Casimir bounds for Mn₁₀ as an open chain of 10

Sites 1, 4, 7, 10 are Mn⁴⁺ (s = 3/2); sites 2, 3, 5, 6, 8, 9 are Mn³⁺ (s = 2). H = Σ J Sᵢ·Sⱼ over 9 bonds (model values, cm⁻¹):
J = 40 on 1–2, 3–4, 4–5, 6–7, 7–8, 9–10
J = 20 on 2–3, 8–9
J = −8 on 5–6
Bound E₀, the lowest of its 4,000,000 energies, by splitting H into solvable pieces.

Bounds, including those in the coupled state's steps, are rounded outwards (lower ones down, upper ones up). Gaps, the slack and its shares come from the printed numbers.

If H is a sum of pieces, E₀ is at least the sum of their lowest eigenvalues. S(A) sums the spins on the sites A, so S(A)² = Σ s(s+1) + 2Σ Sᵢ·Sⱼ. Two such spins of sizes a and b, coupled to c (written a ⊗ b → c), have S(A)·S(B) = [c(c+1) − a(a+1) − b(b+1)]/2. Images are under (1 10)(2 9)(3 8)(4 7)(5 6).

Minimizing each bond, E₀ ≥ −6×40×(3/2)×(2 + 1) − 2×20×2×(2 + 1) − 8×2×2 = −1352. That would need S₂·S(1,3) = −4.5 − 6 = −10.5, below its minimum −9.

A star is a site with some of its neighbours. A linear program shares the couplings among stars:
  20 S₂·S(1,3) ≥ −20×2×(7/2 + 1) = −180; likewise S₉·S(8,10)
  40 S₄·S(3,5) ≥ −40×(3/2)×(4 + 1) = −300; likewise S₇·S(6,8)
  20 S₁·S₂ ≥ −20×(3/2)×(2 + 1) = −90; likewise S₉·S₁₀
  −8 S₅·S₆ ≥ −8×2×2 = −32
Pairs in several pieces get their full J: 2×20 = 40 on 1–2 (and pairs equivalent by symmetry). So E₀ ≥ −2×180 − 2×300 − 2×90 − 32 = −1172.

Any state's mean energy bounds E₀ from above. A collinear state with 2, 4, 7, 9 down satisfies every bond and gives −6×120 − 2×80 − 32 = −912. In a coupled state Sᵢ acts as gᵢS(A) (projection theorem), with g = 1 at first. Joining A to B adds the energy K times the product S(A)·S(B), where K = Σ J gᵢgⱼ over the bonds between them:
  Align S(3,5) to 4: g = 1/2.
  Align S(6,8) to 4: g = 1/2.
  S(6,8) with S₇, 4 ⊗ 3/2 → 5/2: product (8.75 − 20 − 3.75)/2 = −7.5, K = 2×40×(1/2) = 40, energy −300; g scales by (20 − 7.5)/8.75 = 10/7 and −3/7.
  S(6,7,8) with S₁₀, 5/2 ⊗ 3/2 → 4: product (20 − 8.75 − 3.75)/2 = 3.75, K = 0, energy 0; g scales by (8.75 + 3.75)/20 = 5/8 and 3/8.
  S(3,5) with S₄, 4 ⊗ 3/2 → 5/2: product (8.75 − 20 − 3.75)/2 = −7.5, K = 2×40×(1/2) = 40, energy −300; g scales by (20 − 7.5)/8.75 = 10/7 and −3/7.
  S(6,7,8,10) with S₉, 4 ⊗ 2 → 2: product (6 − 20 − 6)/2 = −10, K = 20×(25/56) + 40×(3/8) = 335/14, energy −1675/7; g scales by (20 − 10)/6 = 5/3 and −2/3.
  S₁ with S(3,4,5), 3/2 ⊗ 5/2 → 4: product (20 − 3.75 − 8.75)/2 = 3.75, K = 0, energy 0; g scales by (3.75 + 3.75)/20 = 3/8 and 5/8.
  S(1,3,4,5) with S₂, 4 ⊗ 2 → 2: product (6 − 20 − 6)/2 = −10, K = 40×(3/8) + 20×(25/56) = 335/14, energy −1675/7; g scales by (20 − 10)/6 = 5/3 and −2/3.
  S(1…5) with S(6…10), 2 ⊗ 2 → 4: product (20 − 6 − 6)/2 = 4, K = −8×(125/168)×(125/168) < −4.428, energy < −17.71.
So E₀ ≤ −2×300 − 2×1675/7 − 17.71 < −1096.2, with S = 4.

method | certified E₀ | relative gap to −1131.9
9 bonds | ≥ −1352.0 | 19%
+ 8 stars | ≥ −1172.0 | 3.5%
+ mixtures of S(A)², S(B)², S(A)·S(B) (2 s) | ≥ −1172.0 | 3.5%
SDP, ⟨O†O⟩ ≥ 0 for O linear in the spins (25 moments, <0.1 s) | ≥ −1426.5 | 26%
SDP, O quadratic (560 moments, 0.4 s) | ≥ −1135.1 | 0.28%
collinear | ≤ −912.0 | 19%
coupled | ≤ −1096.2 | 3.2%
matrix-product state (70 multiplets kept, S = 4, 2 s) | ≤ −1131.9 | 0

Uncertified ⟨Sᵢ·Sⱼ⟩, averaged over images, in the matrix-product state (coupled state in brackets): −4.25 (−3.75) on 1–2, −4.35 (−4.46) on 2–3, −3.64 (−3.75) on 3–4, −3.75 (−3.75) on 4–5, 3.31 (2.21) on 5–6. The last split's slack, −1131.9 + 1172 = 40.1, divides among its pieces by how far their means in that state (from unrounded correlations) exceed their minima:
piece | mean | minimum | share with images
20 S₂·S(1,3) | −172.0 | −180 | 40%
20 S₁·S₂ | −85.0 | −90 | 25%
40 S₄·S(3,5) | −295.75 | −300 | 21%
−8 S₅·S₆ | −26.4 | −32 | 14%